Quantum free energy of a well with a radial quartic term at T = 1/3

With ħ and Boltzmann's constant 1, H = (p_x² + p_y²)/2 + V on the whole plane, and V = −x² + y² + (x² + y²)². Bound F = −T ln Z, where Z = tr e^(−H/T).

Bounds are rounded outwards (lower ones down, upper ones up), and the gaps between them come from the printed numbers, unless stated otherwise.

Expanded, V = x⁴ + 2x²y² + y⁴ − x² + y².

Take a Gaussian state centred at 0 with covariances [8/25, 0; 0, 1/5] in position and [5/6, 0; 0, 5/4] in momentum. By Wick, ⟨x⁴⟩ ≈ 0.3072, ⟨x²y²⟩ ≈ 0.0640, ⟨y⁴⟩ ≈ 0.1200, ⟨x²⟩ ≈ 0.3200 and ⟨y²⟩ ≈ 0.2000, so ⟨H⟩ ≈ 1.04167 + 0.30720 + 0.12800 + 0.12000 − 0.32000 + 0.20000 ≈ 1.47687. The covariances' product has eigenvalues (n + ½)² = 1/4, 4/15, and those Bose occupations give the entropy S = Σ[(n + 1)ln(n + 1) − n ln n] ≈ 0.08394. Any state has ⟨H⟩ − TS ≥ F (Gibbs–Bogoliubov), so F ≤ 1.4489.

Oscillator states |n,m⟩ of frequencies 5/3 and 7/3 have ⟨H⟩ = (27/50)n² + (18/35)nm + (27/98)m² + (541/525)n + (1564/735)m + 1777/1225, whose lowest values are 1.451, 3.021, 3.854, 5.672, 5.939, 6.808. By Peierls's inequality their Boltzmann factors sum to at most Z, so all those with n, m ≤ 17 together give F ≤ 1.4474.

From below, V = (1/2)x² + (5/2)y² − 9/16 + P with P = (x² + y² − 3/4)² ≥ 0. Dropping P lowers every level, and leaves a harmonic well with floor −9/16 and ω² = 1, 5. The floor plus Σ T ln(2 sinh(ω/2T)), about −0.5625 + 0.4830 + 1.1176, gives F ≥ 1.0381.

Golden–Thompson, tr e^(A+B) ≤ tr e^A e^B, puts F above its classical value: Z ≤ (T/2π) ∫e^(−V/T). The first factor is 0.05305, and interval arithmetic puts the integral at most 2.422, so F ≥ 0.6839.

Jensen's inequality for paths about their centroid (Feynman–Hibbs) smears V with variance 1/(12T) = 1/4 into x⁴ + 2x²y² + y⁴ + x² + 3y² + 1/2. The same formula then bounds Z from below, with an integral of at least 0.111428, so F ≤ 1.7103.

Another split, picked for its gap in a larger basis, is V = 3x² + 5y² − 4 + P with P = (x² + y² − 2)². Now keep P, and let Π project on the harmonic well's states of few quanta. The levels of ΠHΠ bound F from above. Replacing P by the smaller PΠ(ΠPΠ)⁻¹ΠP (Bazley–Fox) bounds it from below, and changes only finitely many harmonic levels, so the rest sum exactly. Gaps are relative to the estimated mean energy above V's minimum, Δ ≈ 1.69.
quanta | states | F ≥ | F ≤ | gap/Δ | time
1 | 3 | 1.334 | 1.617 | 17% | <0.01 s
2 | 6 | 1.4099 | 1.4167 | 0.40% | <0.01 s
4 | 15 | 1.4111 | 1.4138 | 0.16% | <0.01 s
6 | 28 | 1.41143 | 1.41164 | 0.012% | <0.01 s
8 | 45 | 1.411475 | 1.411501 | 0.0015% | <0.01 s
12 | 91 | 1.4114776 | 1.4114782 | 3.6×10⁻⁵% | 0.02 s
With 15 states the first levels lie in [1.415, 1.418], [2.86, 2.90], [3.76, 3.79], [4.96, 5.05], [5.52, 5.58], [6.51, 6.56]. With the first split, 45 states would leave an unrounded gap of 0.35% of Δ.

These are the bounds on F over a range of temperatures, with each simple method's parameters chosen anew.
T | harmonic: F ≥ | classical: F ≥ | 91 states | Gaussian: F ≤ | Peierls: F ≤ | Hibbs: F ≤
2/3 | 0.882 | 0.817 | [1.323, 1.324] | 1.378 | 1.372 | 1.390
1/3 | 1.038 | 0.683 | [1.411, 1.412] | 1.449 | 1.448 | 1.711
1/6 | 1.055 | 0.435 | [1.415, 1.416] | 1.452 | 1.450 | 2.943
1/12 | 1.055 | 0.211 | [1.415, 1.416] | 1.452 | 1.450 | 8.645